Free energy of a mixed-spin Heisenberg cluster of six sites

Quantum spins a, b, e, f of size 3/2 and c, d of size 1 have H = ΣJ S·S′ = a·c + a·d + b·c + b·d + c·e + d·e − (a·f + c·d + e·f). With ħ and Boltzmann's constant 1, bound F = −T ln Z at T = 3.

Bounds are rounded outwards (lower ones down, upper ones up), and the gaps between them come from the printed numbers.

There are 4⁴ × 3² = 2304 states. With X = S(S + 1) = 15/4 and 2, the means mₙ of Hⁿ over them are m₁ = 0, m₂ = ΣJ²XX′/3 = (6×2×(15/4) + 2×(15/4)² + 2²)/3 = 617/24 and, with three triangles, acd, bcd and cde, m₃ = (2/3)ΣΠ(JX) − ΣJ³XX′/6 = (2/3)(−3×15) − (103/8)/6 = −1543/48. Exact integer traces give the next ones as 201991/96, −1431295/192, 35570839/128, −1309189973/768.

Adding angular momenta, c·(a + b + e) ≥ −11/2, d·(a + b + e) ≥ −11/2, −f·(a + e) ≥ −9/2 and −c·d ≥ −1, so H ≥ −33/2. Likewise c·(a + b + e) ≤ 9/2, d·(a + b + e) ≤ 9/2, −f·(a + e) ≤ 6 and −c·d ≤ 2, so H ≤ 17.

Z/2304 is the mean over the spectrum of φ(x) = exp(−(1/3)x), whose derivatives alternate in sign. A Gauss, Radau or Lobatto rule replaces the spectrum by a few weighted nodes with the same first K moments. It fixes none, one or both of those two ends as nodes, and the others are the roots of an orthogonal polynomial. By Hermite's remainder it overestimates Z if it has a node at −33/2, and otherwise underestimates it.
K = 2: Radau gives (617/7151) φ(−33/2) + 0.9137 φ(617/396) ≈ 21.112 + 0.544, so F ≥ −32.454.
   Radau gives 0.9183 φ(−617/408) + (617/7553) φ(17) ≈ 1.5202 + 0.0003, so F ≤ −24.484.
K = 3: Lobatto gives 0.05139163 φ(−33/2) + 0.90816 φ(216/1223) + 0.04045 φ(17) ≈ 12.57512 + 0.85624 + 0.00014, so F ≥ −31.021.
   Gauss, from the roots of 14808x² + 18516x − 380689, gives 0.4388 φ(−5.734) + 0.5612 φ(4.484) ≈ 2.967 + 0.126, so F ≤ −26.614.
K = 4: Radau, from the roots of 133811x² − 366031x − 2609057, gives 0.020848 φ(−33/2) + 0.59722 φ(−3.255) + 0.38193 φ(5.990) ≈ 5.101 + 1.767 + 0.052, so F ≥ −29.031.
   Radau, from the roots of x² + 4.511x − 20.78, gives 0.2982 φ(−7.341) + 0.6875 φ(2.830) + 0.01430 φ(17) ≈ 3.445 + 0.268 + 5×10⁻⁵, so F ≤ −27.162.
K = 5: Lobatto, from the roots of x² + 0.2773x − 20.03, gives 0.014651 φ(−33/2) + 0.46102 φ(−4.6163) + 0.5168 φ(4.339) + 0.007490 φ(17) ≈ 3.5850 + 2.1478 + 0.1217 + 3×10⁻⁵, so F ≥ −28.529.
   Gauss, from the roots of x³ + 2.84919x² − 78.2814x − 41.1022, gives 0.1249501 φ(−10.15754) + 0.66868 φ(−0.5171) + 0.20637 φ(7.825) ≈ 3.6914 + 0.7945 + 0.0152, so F ≤ −27.740.
K = 6: Radau, from the roots of x³ − 3.241x² − 61.62x + 77.65, gives 0.0088369 φ(−33/2) + 0.24521 φ(−7.054) + 0.62251 φ(1.212) + 0.12344 φ(9.084) ≈ 2.162 + 2.575 + 0.416 + 0.006, so F ≥ −28.150.
   Radau, from the roots of x³ + 7.1834x² − 58.731x − 131.16, gives 0.081528 φ(−11.342) + 0.5878 φ(−1.907) + 0.3270 φ(6.065) + 0.003647 φ(17) ≈ 3.575 + 1.110 + 0.043 + 1×10⁻⁵, so F ≤ −27.887.

Twenty traces took 4 s. Gaps are relative to −T ln 2304 − F, which is 4.80 at the last row's midpoint, and some odd K are skipped.
K | F ≥ | F ≤ | gap
6 | −28.150 | −27.887 | 5.5%
7 | −28.077 | −27.993 | 1.8%
8 | −28.039 | −28.014 | 0.52%
9 | −28.0319 | −28.0260 | 0.12%
10 | −28.0292 | −28.0278 | 0.029%
12 | −28.028698 | −28.028642 | 0.0012%
14 | −28.0286779 | −28.0286761 | 3.8×10⁻⁵%
For the lower bound at K = 6, the bond-by-bond floor −41/2 gives −28.360, and the floor −16.25 from a certified diagonalization gives −28.139.

The susceptibility has χT = tr M²e^(−H/T)/Z, with M = ΣSᶻ. The same rules bound that trace, on the spectrum weighted by M², and it is divided by the opposite bound on Z. The mean of M² over all states is ΣX/3 = 19/3, that of M²H is (2/9)ΣJXX′ = 103/36, and higher powers of H give 7859/48, 5309/288, 7946743/576, −24424639/1152. With K = 12:
T | F ≥ | F ≤ | χT ≥ | χT ≤
12 | −94.020 | −94.019 | 6.099 | 6.100
6 | −48.758 | −48.757 | 5.891 | 5.892
3 | −28.029 | −28.028 | 5.709 | 5.711
3/2 | −20.37 | −20.34 | 5.98 | 6.10
3/4 | −18.05 | −17.84 | 4.96 | 8.44